Band bottom of a body-centred orthorhombic array of dots and antidots with space group Immm

A particle in the infinite continuum has H = −∇²/(4π²) + V. The cell is spanned by perpendicular vectors of lengths 1, 0.8 and 1.25, with the extra translation (1/2, 1/2, 1/2). With centres in fractional coordinates, V = −15 in balls of radius 0.18 centred at (1/4, 0, 0.3), (1/4, 0, 0.7), (1/4, 1/2, 0.2) and (1/4, 1/2, 0.8); V = 15 in balls of radius 0.14 centred at (0, 1/4, 1/2) and (0, 3/4, 1/2); and V = 0 elsewhere. Bound its least energy E₀.

Bounds are rounded outwards (lower ones down, upper ones up), and each term in a sum's upper bound is rounded up. Percentage widths come from the printed numbers.

The balls fill f = 8×(4π/3)×0.18³ ≈ 0.19543 and 4×(4π/3)×0.14³ ≈ 0.045976 of the cell. So ⟨V⟩ ≈ −2.242, its variance is σ² ≈ 49.291, and −15 ≤ E₀ ≤ −2.24. Wave vectors are listed in the reciprocal basis, so exp(2πi G·r) is periodic for integers G = (h, j, l) with h + j + l even, and |G|² = h² + 1.5625j² + 0.64l². The ground state is periodic, and every wave but the constant has kinetic energy t = |G|² ≥ 1.64. Temple's bound fails, since 1.64 − 15 doesn't exceed ⟨V⟩. Capping all those t at 1.64 lowers H to 1.64 + V minus 1.64 times the projector on the constant. So E is a lower bound if 1.64 + V − E is positive, with harmonic mean at least 1.64. At E = −13.71 that mean is 1/(0.19543/0.35 + 0.045976/30.35 + 0.758594/15.35) ≈ 1.641.

The Fourier coefficients are V(G) = Σ V f F S, where F = 3(sin x − x cos x)/x³ at x = 2π|G| × radius, and S is the mean of exp(−2πi G·r) over the centres. Let w sum |V(G)|² over a set of equivalent G, so that by Parseval the w total σ². Among the first shells, it vanishes for (1, 1, 0) and (1, 1, 2). Off the constant, H ≥ t − 15, so by the Schur complement any E below −13.36 with Σ w/(t − 15 − E) ≤ ⟨V⟩ − E is a lower bound. Try E = −14.87, with F and w calculated from unrounded values:

G | count | t | x | F | S | w | w/(t − 0.13) ≤
(1, 0, 1) | 4 | 1.64 | 1.45, 1.13 | 0.805, 0.879 | 0, −1 | 1.469 | 0.973
(0, 1, 1) | 4 | 2.2025 | 1.68, 1.31 | 0.745, 0.840 | −0.309, 0 | 1.823 | 0.880
(0, 0, 2) | 2 | 2.56 | 1.81, 1.41 | 0.709, 0.815 | −0.809, 1 | 10.061 | 4.141
(2, 0, 0) | 2 | 4 | 2.26, 1.76 | 0.573, 0.723 | −1, 1 | 9.5018 | 2.456
(2, 1, 1) | 8 | 6.2025 | 2.82, 2.19 | 0.401, 0.595 | 0.309, 0 | 1.057 | 0.175
(0, 2, 0) | 2 | 6.25 | 2.83, 2.20 | 0.398, 0.593 | 1, −1 | 4.9632 | 0.811

The remaining 20.42, or 41% of σ², has t ≥ 6.56 and adds at most 3.176. The total, 12.612, is under ⟨V⟩ − E ≥ 12.628, so E₀ ≥ −14.87, which is worse than −13.71.

Now keep all waves below t = Λ, and write [g] for a function's matrix in them. Schur's bound subtracts ([V²] − [V]²)/(Λ − 15 − E) from [V]. Capping the kinetic energy at Λ replaces [V] by [1/(Λ + V − E)]⁻¹ − Λ + E, since a positive g is at least [1/g]⁻¹. Either way, E is a lower bound if t plus that matrix has no eigenvalue below E.

waves | Λ | Ritz (upper) | Schur | capped | width/(⟨V⟩ − E₀) | time
1 | 1.64 | −2.24 | −16.76 | −13.71 | 146% | 5 ms
15 | 4 | −5.52 | −16.29 | −12.23 | 85% | 8 ms
55 | 8.81 | −8.87 | −13.81 | −10.91 | 26% | 14 ms
147 | 17.6 | −9.99 | −10.75 | −10.44 | 5.7% | 45 ms
395 | 33.3 | −10.06 | −10.34 | −10.26 | 2.5% | 0.3 s
993 | 61.4 | −10.117 | −10.205 | −10.193 | 0.97% | 3.0 s

So −10.193 ≤ E₀ ≤ −10.117. The table's percentages take ⟨V⟩ − E₀ as 7.875. From 147 waves on, the width falls about as Λ^−1.4. The Ritz state has kinetic energy 3.5, and 91% and 0.0050% of its weight in the two sets of balls, which fill 20% and 4.6%.

Second-order perturbation theory has Σw/t ≈ 0.8957 + 0.8277 + 3.9301 + 2.3755 + 0.1704 + 0.7941, plus at most 3.113. Its energy, in [−14.35, −11.23], is provably too low.

At other strengths:

V scaled by | ⟨V⟩ | capped, one wave | E₀ from 395 waves
−1 | 2.24 | −13.45 | [−8.01, −7.70]
0.25 | −0.56 | −2.58 | [−1.257, −1.236]
1 | −2.24 | −13.71 | [−10.26, −10.06]
4 | −8.97 | −58.69 | [−54.20, −53.49]